Onsager's lower bound for Rg⁸⁺

The roentgenium ion Rg⁸⁺ has 103 electrons and a fixed nucleus, with H = Σᵢ(−½∇ᵢ² − 111/rᵢ) + W (continuum, nonrelativistic, atomic units), where W sums 1/rᵢⱼ over 5253 pairs. Bound its lowest energy E by replacing W with a one-electron potential.

Bounds are rounded outwards (lower ones down, upper ones up). Gaps and percentages come from the printed numbers.

The Hartree–Fock determinant [Rn] 5f¹⁴ 6d³ ⁴F gives E ≤ −40061. Its repulsion, 14439, is a spherical Hartree energy of 15022 less X = 583 for exchange and self-interaction. Dropping W leaves hydrogenic shells with 2, 8, 18, 32 and 43 electrons, so E ≥ −111²(2/2 + 8/8 + 18/18 + 32/32 + 43/50) ≥ −59881.

Smear each electron into a unit cloud ∝ exp(−|x − xᵢ|²/s²). By Newton's theorem two clouds repel by at most 1/rᵢⱼ, and the 103 clouds minus any screening charge σ have positive Coulomb energy, a square that we drop. If σ is a sum of Gaussians with charges q and radii a,

W ≥ Σᵢu(rᵢ) − D,  u(r) = Σq erf(r/√(a² + s²))/r − 1/(√(2π)s),  D = ΣΣqq′/√(π(a² + a′²)).

The electrons are now independent, so E is at least the sum of the 103 lowest levels of −½∇² − 111/r + u, less D. One Gaussian, with q = 78.7, a = 0.19 and s = 0.048, makes u = 78.7 erf(r/√0.038404)/r − 1/(0.048√(2π)) and D = 78.7²/(0.19√(2π)) ≤ 13004.87. Sturm counts bound the levels from below, per electron: 1s² −5716.63, 2s² −1108.25, 2p⁶ −1104.62, 3s² −298.48, 3p⁶ −291.77, 3d¹⁰ −277.58, 4s² −93.89, 4p⁶ −87.86, 4d¹⁰ −74.83, 4f¹⁴ −52.24, 5s² −50.05, 5p⁶ −47.50, 5d¹⁰ −42.45, 5f¹⁴ −34.99, 6s² −33.47, 6p⁶ −32.21, 6d³ −29.72, so E ≥ −29244.28 − 13004.87 ≥ −42250.

Mean radii run from 0.014 to 1.4, so let each electron take, at each r, the allowed s that makes u largest. Each row refits the parameters (the first four rows start from the later ones), and its gap is measured from −40061.

Gaussians in σ | total charge | allowed widths | E ≥ | gap | gap/X | seconds
1 | 78.7 | 0.048 | −42250 | 2189 | 3.75 | 1
6 | 102.97 | 0.038 | −41333 | 1272 | 2.18 | 1
6 | 102.91 | 0.022, 0.083 | −40873 | 812 | 1.39 | 1
6 | 103.4 | 0.018, 0.046, 0.14 | −40750 | 689 | 1.18 | 2
1 | 77.5 | all | −41864 | 1803 | 3.09 | 0.8
2 | 94.1 | all | −40813 | 752 | 1.29 | 1
3 | 99.9 | all | −40654 | 593 | 1.02 | 2
4 | 101.3 | all | −40633 | 572 | 0.981 | 3
5 | 102.7 | all | −40630 | 569 | 0.976 | 4
6 | 103 | all | −40629 | 568 | 0.974 | 4

Of the first row's gap, more Gaussians alone remove 42%, free widths alone 18%, and both 74%.

With the single width 0.038, (q, a) = (0.67, 0.033), (3.9, 0.046), (12.6, 0.075), (33.1, 0.18), (35.5, 0.48), (17.2, 1) gives D ≤ 14299.15 and, per electron, the lower bounds 1s² −5611.99, 2s² −1037.60, 2p⁶ −1024.96, 3s² −283.67, 3p⁶ −272.52, 3d¹⁰ −247.32, 4s² −87.86, 4p⁶ −81.75, 4d¹⁰ −68.96, 4f¹⁴ −49.68, 5s² −31.12, 5p⁶ −28.39, 5d¹⁰ −23.10, 6s² −16.33, 5f¹⁴ −16.23, 6p⁶ −15.42, 6d³ −13.89, so E ≥ −27033.59 − 14299.15 ≥ −41333.

The last row's (q, a) = (1.4, 0.012), (4.8, 0.033), (13.2, 0.078), (32.2, 0.19), (34.9, 0.48), (16.5, 0.99) gives D ≤ 14947.27 (the unrounded sum of self-energies near 65.2, 279, 891, 2177, 1012, 110 and cross terms near 216, 264, 267, 115, 26.3, 844, 904, 393, 90.2, 2335, 1069, 247, 2456, 595, 591). At a few radii, with one term for each Gaussian and the smeared electron's self-energy last, adding the terms as rounded:

r | best s | u(r) | screened charge 111 − ru
0.01 | 0.0097 | 90 + 153 + 188 + 191 + 82 + 19 − 41 = 682 | 104.2
0.03 | 0.015 | 45 + 121 + 179 + 189 + 82 + 19 − 27 = 608 | 92.8
0.1 | 0.033 | 14.0 + 47.9 + 119.5 + 172.8 + 80.7 + 18.7 − 12.1 = 441.5 | 66.9
0.3 | 0.081 | 4.7 + 16.0 + 44.0 + 103.0 + 71.7 + 18.2 − 4.9 = 252.7 | 35.2
1 | 0.29 | 1.40 + 4.80 + 13.20 + 32.20 + 34.49 + 13.69 − 1.38 = 98.40 | 12.6
3 | 1.2 | 0.47 + 1.60 + 4.40 + 10.73 + 11.62 + 5.46 − 0.33 = 33.95 | 9.2

Its lowest levels, beside those of the bare nucleus:

subshell | electrons | −111²/2n² | level ≥ | running sum
1s | 2 | −6161 | −5492.73 | −10985.46
2s | 2 | −1540 | −999.43 | −12984.32
2p | 6 | −1540 | −975.31 | −18836.18
3s | 2 | −685 | −273.83 | −19383.84
3p | 6 | −685 | −261.02 | −20949.96
3d | 10 | −685 | −236.37 | −23313.66
4s | 2 | −385 | −80.85 | −23475.36
4p | 6 | −385 | −74.43 | −23921.94
4d | 10 | −385 | −62.15 | −24543.44
4f | 14 | −385 | −44.82 | −25170.92
5s | 2 | −246 | −23.41 | −25217.74
5p | 6 | −246 | −20.56 | −25341.10
5d | 10 | −246 | −15.31 | −25494.20
5f | 14 | −246 | −8.53 | −25613.62
6s | 2 | −171 | −7.43 | −25628.48
6p | 6 | −171 | −6.40 | −25666.88
6d | 3 | −171 | −4.66 | −25680.86

So E ≥ −25680.86 − 14947.27 ≥ −40629, and the gap of 568 is 1.4% of the upper bound's size and 3.9% of the repulsion. Deleting each Gaussian in turn, without refitting, costs 63, 355, 1383, 3467, 1405 and 121.

Evaluating each step in the determinant splits the gap (uncertified):

source | first row | last row
smearing | 810 | 246
square: clouds about their spherical mean | 494 | 316
square: that mean minus σ | 765 | 2
the rest: orbital relaxation, mesh and rounding | 120 | 4

The hole energy, u minus the potential of σ, stands in for exchange. Per electron:

orbital | ⟨r⟩ | s there | exchange | hole energy | ratio
1s | 0.014 | 0.011 | −39.3 | −60.0 | 1.5
2s | 0.057 | 0.023 | −16.7 | −29.0 | 1.7
2p | 0.048 | 0.020 | −16.7 | −32.1 | 1.9
3s | 0.14 | 0.043 | −8.89 | −16.0 | 1.8
3p | 0.13 | 0.040 | −8.77 | −16.9 | 1.9
3d | 0.11 | 0.036 | −8.66 | −17.9 | 2.1
4s | 0.29 | 0.078 | −4.90 | −8.99 | 1.8
4p | 0.28 | 0.075 | −4.75 | −9.19 | 1.9
4d | 0.27 | 0.073 | −4.50 | −9.35 | 2.1
4f | 0.25 | 0.068 | −4.16 | −9.48 | 2.3
5s | 0.56 | 0.15 | −2.59 | −4.77 | 1.8
5p | 0.57 | 0.15 | −2.44 | −4.70 | 1.9
5d | 0.61 | 0.16 | −2.13 | −4.45 | 2.1
5f | 0.69 | 0.19 | −1.61 | −3.87 | 2.4
6s | 1.2 | 0.37 | −0.971 | −2.08 | 2.1
6p | 1.2 | 0.37 | −0.824 | −1.93 | 2.3
6d | 1.4 | 0.45 | −0.679 | −1.60 | 2.4

Summed over the determinant's electrons, hole energies overshoot exchange by 41, 117, 155, 158, 73 and 12 in shells n = 1, 2, 3, 4, 5 and 6. The gap is 130 times the 6d orbital's binding energy, 4.36, far too coarse for ionization energies.